Raising a lower bound with cutting planes, one fixed square at a time: one N–F σ bond of difluoramine with its N–F3 bond stretched to 3.40 Å

Difluoramine (F₂HN, SMILES FNF, with its heavy atoms numbered from the left), with its N–F3 bond stretched from 1.38 to 3.40 Å. We keep 2 electrons in 2 localized RHF/6-31G* orbitals, and freeze the other 24. Filled in the mean field: 1 = σ(N–F3). Empty: 2 = σ*(N–F3).

Let a_p and b_p remove an up and a down electron from orbital p, and E_pq = a_p†a_q + b_p†b_q. Then H = Σ h_pq E_pq + ½ Σ (pq|rs) (E_pq E_rs − δ_qr E_ps) is defined by these rounded integrals, with h_pq = h_qp and (pq|rs) = (qp|rs) = (rs|pq). Any others are set to zero. That can drop small repulsion integrals, apart from their mean field, which we add to h. With that and the rounding, this H is only a model of the active space. Energies are in millihartree.
h11 = −915, h22 = −708, h12 = 166
(11|11) = 564, (11|22) = 396, (22|22) = 507
(12|12) = 230
(11|12) = −166, (22|12) = 85

E₀ is the lowest energy of this finite-basis H for 2 electrons with total spin 0. ⟨H⟩ is linear in the moments γ_pq = ⟨E_pq⟩ and Γ(pq|rs) = ⟨E_pq E_rs⟩ − δ_qr γ_ps, the spin-free one- and two-electron reduced density matrices (RDMs). As H is real, we can take the state to be real, with γ_pq = γ_qp and Γ(pq|rs) = Γ(rs|pq) = Γ(qp|sr). Minimizing ⟨H⟩ over all values of the moments that meet a chosen set of necessary conditions is a semidefinite program, and gives a lower bound (the variational 2-RDM method, or bootstrap).

Our operators are the excitations E_pq, the triplet excitations M_pq = √6 b_p†a_q, the singlet pairs S_pq = b_q a_p + b_p a_q, the triplet pairs T_pq = √6 a_q a_p, the hole pairs S† and T†, and c_p = √2 a_p and c†. The square roots only clear fractions. Averaging a state over all directions of its spin leaves γ and Γ unchanged, so we always do so, for trial states too. Then γ and Γ determine the averages of our operators' products. Normal ordering gives
⟨M_pq†M_rs⟩ = 3δ_pr γ_qs − Γ(qp|rs) − 2Γ(qs|rp)

The N-representability conditions that we impose are:
- Sum rules, two for the number of electrons and one for the total spin: R = Σ γ_pp − 2, R_pq = Σ_r Γ(pq|rr) − γ_pq and V_pq = Σ_r Γ(pr|rq) − γ_pq are zero.
- Box bounds: 0 ≤ γ_pp ≤ 2, 0 ≤ Γ(pp|qq) ≤ 4, and any other γ is within ±1 and Γ within ±2.
- ⟨A†A⟩ ≥ 0 for each single operator A above.
- The square O†O has ⟨O†O⟩ ≥ 0 for every real combination O of the operators in a chosen basis, so that their moment matrix ⟨A†B⟩ is positive semidefinite. It has a block for each type of operator, and the constant 1 counts as type E. Complete blocks give the P (S, T), Q (S†, T†) and G (E, M) conditions. With only two electrons, P alone would already be exact.

This H is small enough to diagonalize, so we do that first. To make a trial state, we take the main kets of the exact lowest state, and optimize and round their amplitudes. This trial state, which we don't normalize, gives an upper bound. In its kets, pq creates the singlet pair a_p†b_q† + a_q†b_p†, and pp creates a_p†b_p†.
ψ = 20|11⟩ − 17|22⟩ + 9|12⟩
Its energy is U ≈ −1457.846, and its correlation energy, counted from its first ket, is 192. The orbitals hold 1.13 and 0.87 electrons. By the gap we mean U minus the lower bound, and by a gain or loss a rise or fall of the lower bound. We also solve with complete blocks beforehand, and use that bound and E₀ to judge our progress and decide when to stop.

We start with an empty basis. The bound is then −2730.

Instead of enlarging the basis, we now add cutting planes: single conditions ⟨O†O⟩ ≥ 0, in which O has up to 4 terms with fixed coefficients. The problem is then a linear program. The most violated cut on a few operators is the lowest eigenvector of their moment matrix at the minimizer. We also try 1 − θ times that matrix plus θ times the trial state's, which favours an O that nearly annihilates ψ. The eigenvectors are scaled and rounded to integers.

If the square averages to −v at the minimizer and to s in ψ, then moving the minimizer a fraction v/(v + s) of the way to ψ satisfies the cut. So its gain has the ceiling gap × v/(v + s). At each step we search all the operators, in the basis or not, for small sets that give a violated cut, and shortlist up to ten by cheap estimates that use ψ. We make their cuts for θ = 0, 0.5, 0.8 and 0.95, and discard any that the minimizer satisfies. We try the rest by solving again, and keep the best. Those that we show or work through are picked afterwards: the winner, and a random sample that favours cuts from the same set. Choices are made before rounding, and ties or very near ties are broken arbitrarily. Gains, losses and computed bounds follow from the rounded gaps, so a very small gain or loss shows as zero. Moments, matrix entries, weights and other diagnostics are each rounded from unrounded values, so they can disagree in the last digits, or show as zero when small. Numbers are computed in floating point unless they are called proved. Proved bounds are rounded outwards, and the windows between them come from the printed numbers, as do percentages. By the minimizer we mean the optimal moments, taken near their analytic centre if they aren't unique.

The dual solution is a certificate: it writes ⟨H⟩ as the bound plus nonnegative terms, such as weighted squares. A term's slack is its value in ψ, so the slacks add up to the gap and show where the bound, or ψ, falls short. In a tight certificate, an operator's square can therefore have a large weight only if the operator nearly annihilates ψ. A certificate's split into squares isn't unique, so squares that we quote in different places can come from different splits.

Step 1. The gap is 1272. We try 11 cuts, and show 5.
Terms with most slack, taking at most one from each block: 502(2 + Γ(12|22)) has 823; 230(2 + Γ(12|12)) has 276.
The minimizer has Γ(11|12) = 1.46 (0.42 in ψ; coefficient −332 in ⟨H⟩, counting every term with this moment) and γ12 = −0.54 (0.06 in ψ; coefficient 332 in ⟨H⟩). For A = M11 and B = M12,
⟨A†A⟩ = 3γ11 − 3Γ(11|11) = 0
⟨A†B⟩ = 3γ12 − 3Γ(11|12) = −6, ⟨B†B⟩ = 3γ22 − 2Γ(11|22) − Γ(12|21) = 0
In ψ, these entries are 0.57; −1.08, 2.04.
θ | O | ⟨O†O⟩ | in ψ | ceiling | gain
0 | A + B | −12 | 0.5 | 1221 | 859
0.8 | 3A + 2B | −72 | 0.3 | 1267 | 896
0 | E12 + E21 + E22 | −11 | 1.0 | 1166 | 859
0.8 | E12 + E22 | −4.0 | 1.9 | 862 | 238
0.8 | 3 M22 − 2 M12 | −72 | 0.3 | 1267 | 896
We keep the square of 3 M11 + 2 M12. To see why M11 and M12 go together, note that M11|12⟩ = M12|22⟩. These kets have amplitudes 9 and −17 in ψ, so they cancel in M11 + 0.53 M12. Its square averages to less than 0.0001 in ψ, against 0.57 for M11 alone.

Step 2. The gap is 376. We try 12 cuts, and show 5.
Terms with most slack: 230(2 + Γ(12|12)) has 276.
The minimizer has Γ(12|12) = −2 (−0.80 in ψ; coefficient 230 in ⟨H⟩) and Γ(11|22) = 1 (0.19 in ψ). For A = M12 and B = M21,
⟨A†A⟩ = 3γ22 − 2Γ(11|22) − Γ(12|21) = 0
⟨A†B⟩ = −3Γ(12|12) = 6, ⟨B†B⟩ = 3γ11 − 2Γ(11|22) − Γ(12|21) = 0
In ψ, these entries are 2.04; 2.397, 2.82.
θ | O | ⟨O†O⟩ | in ψ | ceiling | gain
0 | A − B | −12 | 0.1 | 373 | 338
0.95 | 5A − 4B | −240 | 0.2 | 376 | 303
0.8 | 4 M11 + 3 M12 | −6.0 | 1.6 | 297 | 42
0.95 | 5 S22 + 4 S11 | −160 | 0.1 | 376 | 303
0.8 | 4 S12† − 3 S11† | −4.0 | 1.1 | 295 | 42
We keep the square of M12 − M21. Note that M12|22⟩ = −M21|11⟩. These kets have amplitudes −17 and 20 in ψ, so they cancel in M12 − 0.85 M21. Its square averages to 0 in ψ, against 2.0 for M12 alone.

Step 3. The gap is 38.2. We try 11 cuts, and show 6.
The minimizer has γ22 = 0 (0.87 in ψ). For A = M12 and B = M21,
⟨A†A⟩ = 3γ22 − 2Γ(11|22) − Γ(12|21) = 0
⟨A†B⟩ = −3Γ(12|12) = 3, ⟨B†B⟩ = 3γ11 − 2Γ(11|22) − Γ(12|21) = 6
In ψ, these entries are 2.04; 2.397, 2.82.
θ | O | ⟨O†O⟩ | in ψ | ceiling | gain
0 | 2A − B | −6.0 | 1.4 | 31 | 7.5
0.8 | 3A − 2B | −12 | 0.9 | 36 | 9.0
0.95 | 5A − 4B | −24 | 0.2 | 38 | 10.0
0.8 | 3 E12 + 2 E21 | −4.0 | 5.2 | 16.6 | 9.0
0.95 | 5 S22 + 4 S11 | −16 | 0.1 | 38 | 10.0
0.5 | 2 S11† + S22† | −4.0 | 0.92 | 31 | 7.5
We keep the square of 5 M12 − 4 M21.

Step 4. The gap is 28.23. We try 15 cuts, and show 7.
Terms with most slack: the square of M11 + 0.67 M12 with weight 125 has 5; the square of M11 with weight 7.5 has 4.3; the square of M22 with weight 7.5 has 4.3.
The minimizer has Γ(11|11) = 1.11 (0.94 in ψ) and γ12 = −0.06 (0.06 in ψ; coefficient 332 in ⟨H⟩). For A = M11 and B = M12,
⟨A†A⟩ = 3γ11 − 3Γ(11|11) = 0
⟨A†B⟩ = 3γ12 − 3Γ(11|12) = −0.89, ⟨B†B⟩ = 3γ22 − 2Γ(11|22) − Γ(12|21) = 2.67
In ψ, these entries are 0.5711; −1.0787, 2.0376.
θ | O | ⟨O†O⟩ | in ψ | ceiling | gain
0 | 3A + B | −2.7 | 0.71 | 22.4 | 18.57
0.5 | 5A + 2B | −7.1 | 0.85 | 25.2 | 21.57
0.8 | 2A + B | −0.89 | 0.007 | 28.0 | 25.73
0.95 | M11 + M12 − M22 | −0.89 | 0.007 | 28.0 | 25.73
0.8 | 2 M22 − M12 | −0.89 | 0.007 | 28.0 | 25.73
0.95 | 2 S12 + S22 | −0.59 | 0.005 | 28.0 | 25.73
0.95 | 2 S12† − S11† | −0.59 | 0.005 | 28.0 | 25.73
We keep the square of 2 M11 + M12.

Step 5. The gap is 2.497. We try 19 cuts, and show 6.
Terms with most slack: the square of M11 + 0.67 M12 with weight 39 has 1.5; the square of M12 − M21 with weight 8.6 has 0.5.
The minimizer has γ12 = −0.08 (0.06 in ψ; coefficient 332 in ⟨H⟩). For A = M12, B = M11 and C = M21,
⟨A†A⟩ = 3γ22 − 2Γ(11|22) − Γ(12|21) = 2.057
⟨A†B⟩ = 3γ12 − 3Γ(11|12) = −1.20, ⟨B†B⟩ = 3γ11 − 3Γ(11|11) = 0.69
⟨A†C⟩ = −3Γ(12|12) = 2.314, ⟨B†C⟩ = −3Γ(11|12) = −0.956, ⟨C†C⟩ = 3γ11 − 2Γ(11|22) − Γ(12|21) = 2.57
In ψ, these entries are 2.038; −1.079, 0.57; 2.397, −1.27, 2.82.
θ | O | ⟨O†O⟩ | in ψ | ceiling | gain
0 | 3A + 2B − 2C | −3.0 | 0.35 | 2.24 | 0.000
0.5 | 4A + 3B − 2C | −5.0 | 0.01 | 2.49 | 0.000
0.8 | 11 M11 + 6 M12 | −1.4 | 0.06 | 2.39 | 1.676
0 | 8 M12 − 7 M21 | −1.5 | 0.11 | 2.33 | 0.597
0.5 | 7 S22 + 6 S11 | −0.69 | 0.005 | 2.48 | 0.690
0.8 | 11 S12 + 6 S22 | −0.91 | 0.042 | 2.39 | 1.676
We keep the square of 11 M11 + 6 M12.

Step 6. The gap is 0.821. We try 17 cuts, and show 5.
Terms with most slack: the square of M12 − M21 with weight 7.2 has 0.46; the square of M12 − 0.8 M21 with weight 39 has 0.27.
The minimizer has Γ(22|22) = 0.72 (0.68 in ψ) and Γ(12|22) = −0.374 (−0.360 in ψ; coefficient 170 in ⟨H⟩). For A = M22 and B = M12,
⟨A†A⟩ = 3γ22 − 3Γ(22|22) = 0.58537
⟨A†B⟩ = −3Γ(12|22) = 1.12195, ⟨B†B⟩ = 3γ22 − 2Γ(11|22) − Γ(12|21) = 2.1463
In ψ, these entries are 0.571093; 1.07873, 2.0376.
θ | O | ⟨O†O⟩ | in ψ | ceiling | gain
0 | 19A − 10B | −0.39 | 0.007 | 0.81 | 0.016
0.5 | 17A − 9B | −0.29 | 0 | 0.82 | 0.017
0.95 | 20 M12 − 17 M21 | −8.0 | 0 | 0.82 | 0.634
0.8 | 7 S22 + 6 S11 | −0.72 | 0.005 | 0.82 | 0.601
0 | 19 S12 + 10 S22 | −0.26 | 0.005 | 0.81 | 0.016
We keep the square of 20 M12 − 17 M21.

Step 7. The gap is 0.187. We try 18 cuts, and show 6.
Terms with most slack: the square of M12 − 0.8 M21 with weight 14 has 0.102; the square of M11 + 0.55 M12 with weight 150 has 0.079.
The minimizer has γ22 = 0.844 (0.870 in ψ) and Γ(12|12) = −0.805 (−0.799 in ψ; coefficient 230 in ⟨H⟩). For A = M12 and B = M21,
⟨A†A⟩ = 3γ22 − 2Γ(11|22) − Γ(12|21) = 1.989362
⟨A†B⟩ = −3Γ(12|12) = 2.413564, ⟨B†B⟩ = 3γ11 − 2Γ(11|22) − Γ(12|21) = 2.925532
In ψ, these entries are 2.037603; 2.39718, 2.820212.
θ | O | ⟨O†O⟩ | in ψ | ceiling | gain
0 | 17A − 14B | −0.53 | 0.57 | 0.090 | 0.049
0.5 | 6A − 5B | −0.059 | 0.028 | 0.127 | 0.069
0.8 | 13A − 11B | −0.088 | 0.0071 | 0.173 | 0.018
0.95 | 33A − 28B | −0.23 | 0.007 | 0.181 | 0.007
0 | 3 M12 − 2 M21 − 2 M22 | −3.0 | 0.35 | 0.167 | 0.000
0.8 | 17 S12 + 9 S22 | −0.18 | 0 | 0.187 | 0.009
We keep the square of 6 M12 − 5 M21.

With 7 cuts, the bound is −1457.964 and the gap is 0.118. We stop here, because the gap meets our target of 0.183. We did try 13 more cuts, which would have gained up to 0.009, but we leave them out. These are the cuts' weights in the final certificate, and what each is now worth:
step | gain when added | weight now | loss if removed now
1 | 896 | 0 | 0.000
2 | 338 | 0 | 0.000
3 | 10.0 | 0 | 0.000
4 | 25.73 | 0.80 | 0.180
5 | 1.676 | 1.2 | 1.616
6 | 0.634 | 0.0087 | 0.023
7 | 0.069 | 1.2 | 0.069
Putting the cuts' terms into the basis instead (3 more operators), so that the solver can choose the coefficients, leaves a gap of 0.102.

Completing every block, which gives all of P, Q and G, would leave a gap of 0.102. Adding the T1 and T2 conditions as well, ⟨O†O + OO†⟩ ≥ 0 for every cubic O, would leave 0.102.

For a proof in whole numbers, we take the conditions that we chose, and leave out operators or split blocks wherever that loses little. We then search for whole numbers near their sum-of-squares certificate for 400⟨H⟩, by lattice reduction and simulated annealing, having found nothing good enough for 2⟨H⟩, 4⟨H⟩, 10⟨H⟩, 20⟨H⟩, 40⟨H⟩ or 100⟨H⟩.

Single squares, with |O|² = O†O: 299|2 M11 + M12|² + 498|11 M11 + 6 M12|² + 3|20 M12 − 17 M21|² + 477|6 M12 − 5 M21|²
Sum rules: −291597 R + 155771 R11 + 67996 R12 + 101400 R22 + 141391 V11
Subtract the averages of all these from 400⟨H⟩. For example, these coefficients of 400⟨H⟩ split as follows:
γ11: −366000 = 222738 (single squares) − 588759 (sum rules) + 21 (remainder)
γ12: 132800 = 200796 (single squares) − 67996 (sum rules)
γ22: −283200 = 109797 (single squares) − 392997 (sum rules)
Γ(11|11): 112800 = −184362 (single squares) + 297162 (sum rules)
Γ(11|12): −132800 = −200796 (single squares) + 67996 (sum rules)
Γ(12|12): 92000 = 91980 (single squares) + 20 (remainder)
Γ(12|21): 92000 = −49391 (single squares) + 141391 (sum rules)
Γ(12|22): 68000 = 67996 (sum rules) + 4 (remainder)
Γ(22|22): 101400 = 101400 (sum rules)
The remainder is −583194 + 21γ11 + 11Γ(11|22) + 20Γ(12|12) + 4Γ(12|22), which by the box bounds is at least −583242.
So E₀ ≥ −583242/400. The computed bound was −1457.964, so this shorter proof gives up 0.141.

With the trial state, we have proved −1458.105 ≤ E₀ ≤ −1457.846, a window of 0.259, or 0.13% of ψ's correlation energy. Our earlier diagonalization gave E₀ ≈ −1457.949, so the lower bound is off by 0.156 and the upper by 0.103.